Building the Kantorovich potential of five electrons on 11 sites of a triangular lattice

A finite lattice model has five electrons, at most one per site. Along two unit vectors at 60°, the sites are A (1,0), B (2,0), C (3,0), D (4,0), E (2,1), F (3,1), G (0,2), H (1,2), J (2,2), K (1,3), L (0,4):

  A B C D
     E F
  G H J
     K
    L

The Coulomb pair energy 36/r is rounded to w = 36, 21, 18, 14, 12, 10, 10, 9 at squared distances r² = 1, 3, 4, 7, 9, 12, 13, 16. The mean occupations are ρ = A 0.3, B 0.5, C 0.5, D 0.3, E 0.7, F 0.5, G 0.4, H 0.6, J 0.6, K 0.4, L 0.2. A plan is a mixture of configurations (lists of occupied sites) with these means, and V is the least mean repulsion of any plan. No quantum state with these occupations has less.

The pair energies are
   B  C  D  E  F  G  H  J  K  L
A 36 18 12 21 14 21 18 14 12 10
B    36 18 36 21 18 21 18 14 10
C       36 36 36 14 18 21 14 10
D          21 36 10 14 18 12  9
E             36 21 36 36 21 14
F                14 21 36 18 12
G                   36 18 21 18
H                      36 36 21
J                         36 18
K                            36

Given any potential u on the sites, call a configuration's repulsion minus its sum of u its net energy. If c is the lowest of the 462 net energies, averaging gives V ≥ c + Σ u_i ρ_i. Start from the Fermi–Amaldi potential, 4/5 of Σ_{j≠i} w_ij ρ_j, rounded: u = A 69, B 86, C 91, D 74, E 104, F 94, G 73, H 96, J 95, K 83, L 61. The lowest is BDGJL, with c = 155 − 86 − 74 − 73 − 95 − 61 = −234, so V ≥ −234 + 440.4 = 206.4.

If every lowest configuration has at most k electrons in a set S, but ρ(S) > k, raising u on S by δ gains δ(ρ(S) − k), until a fuller configuration ties. Each step scans many sets for an S with a large gain. It lists the configurations that are lowest, then one that ties with them soonest and its present net energy.
1. S = BCEFJK has ρ = 3.2 but gets 2 from BDGJL. ACFGK has 3 there, at 182 − 69 − 91 − 94 − 73 − 83 = −228, so δ = 6. Now u = (69, 92, 97, 74, 110, 100, 73, 96, 101, 89, 61), c = −246, V ≥ 213.6.
2. S = CDEFGHJ has ρ = 3.6 but gets 3 from ACFGK, ACFHK, BDEGK, BDFGK, BDGJK, BDGJL. CEFGK has 4 there, at 231 − 97 − 110 − 100 − 73 − 89 = −238, so δ = 8. Now u = (69, 92, 105, 82, 118, 108, 81, 104, 109, 89, 61), c = −270, V ≥ 218.4.
3. S = EH has ρ = 1.3 but gets at most 1 from ACFGK, ACFHK, BDEGK, BDFGK, BDGJK, BDGJL, CEFGK. ADEHK has 2 there, at 203 − 69 − 82 − 118 − 104 − 89 = −259, so δ = 11. Now u = (69, 92, 105, 82, 129, 108, 81, 115, 109, 89, 61), c = −281, V ≥ 221.7.
4. S = BCEHJ has ρ = 2.9 but gets 2 from ACFHK, ADEHK, BDEGK, CEFGK. BDEGJ has 3 there, at 214 − 92 − 82 − 129 − 81 − 109 = −279, so δ = 2. Now u = (69, 94, 107, 82, 131, 108, 81, 117, 111, 89, 61), c = −285, V ≥ 223.5.
5. S = FJ has ρ = 1.1 but gets at most 1 from ACFHK, ADEHK, BDEGJ, BDEGK, BDEHL, CEFGK, CEGJL. ACFHJ has 2 there, at 232 − 69 − 107 − 108 − 117 − 111 = −280, so δ = 5. Now u = (69, 94, 107, 82, 131, 113, 81, 117, 116, 89, 61), c = −290, V ≥ 224.
6. S = BCEHJK has ρ = 3.3 but gets 3 from ACFHJ, ACFHK, BDEGJ, CEFGK, CEGJL. ACEHJ has 4 there, at 254 − 69 − 107 − 131 − 117 − 116 = −286, so δ = 4. Now u = (69, 98, 111, 82, 135, 113, 81, 121, 120, 93, 61), c = −302, V ≥ 225.2.
7. S = ABEFJKL has ρ = 3.2 but gets 3 from ACEHJ, ACFHJ, ACFHK, BCHJL, BDEGJ, BDEHJ, CEFGK, CEGJK, CEGJL, CEHJL. BEFGK has 4 there, at 220 − 98 − 135 − 113 − 81 − 93 = −300, so δ = 2. Now u = (71, 100, 111, 82, 137, 115, 81, 121, 122, 95, 63), c = −308, V ≥ 225.6.

The lowest configurations can now be mixed into ρ, and such a plan attains the bound:
probability | configuration | repulsion | sum of u
0.3 | BDEGJ | 18 + 36 + 18 + 18 + 21 + 10 + 18 + 21 + 36 + 18 = 214 | 522
0.2 | ACFHK | 18 + 14 + 18 + 12 + 36 + 18 + 14 + 21 + 18 + 36 = 205 | 513
0.2 | BEFHK | 36 + 21 + 21 + 14 + 36 + 36 + 21 + 21 + 18 + 36 = 260 | 568
0.1 | ACFHJ | 18 + 14 + 18 + 14 + 36 + 18 + 21 + 21 + 36 + 36 = 232 | 540
0.1 | CEGJL | 36 + 14 + 21 + 10 + 21 + 36 + 14 + 18 + 18 + 18 = 206 | 514
0.1 | CEHJL | 36 + 18 + 21 + 10 + 36 + 36 + 14 + 36 + 21 + 18 = 246 | 554
Hence V = 0.3·214 + 0.2·205 + 0.2·260 + 0.1·232 + 0.1·206 + 0.1·246 = 225.6, which is 49.93 below the mean field, Σ_{i<j} w_ij ρ_i ρ_j = 275.53. Relative to that 49.93, the gap was 38% initially, 14% after step 2, 4.2% after step 4 and 0.80% after step 6.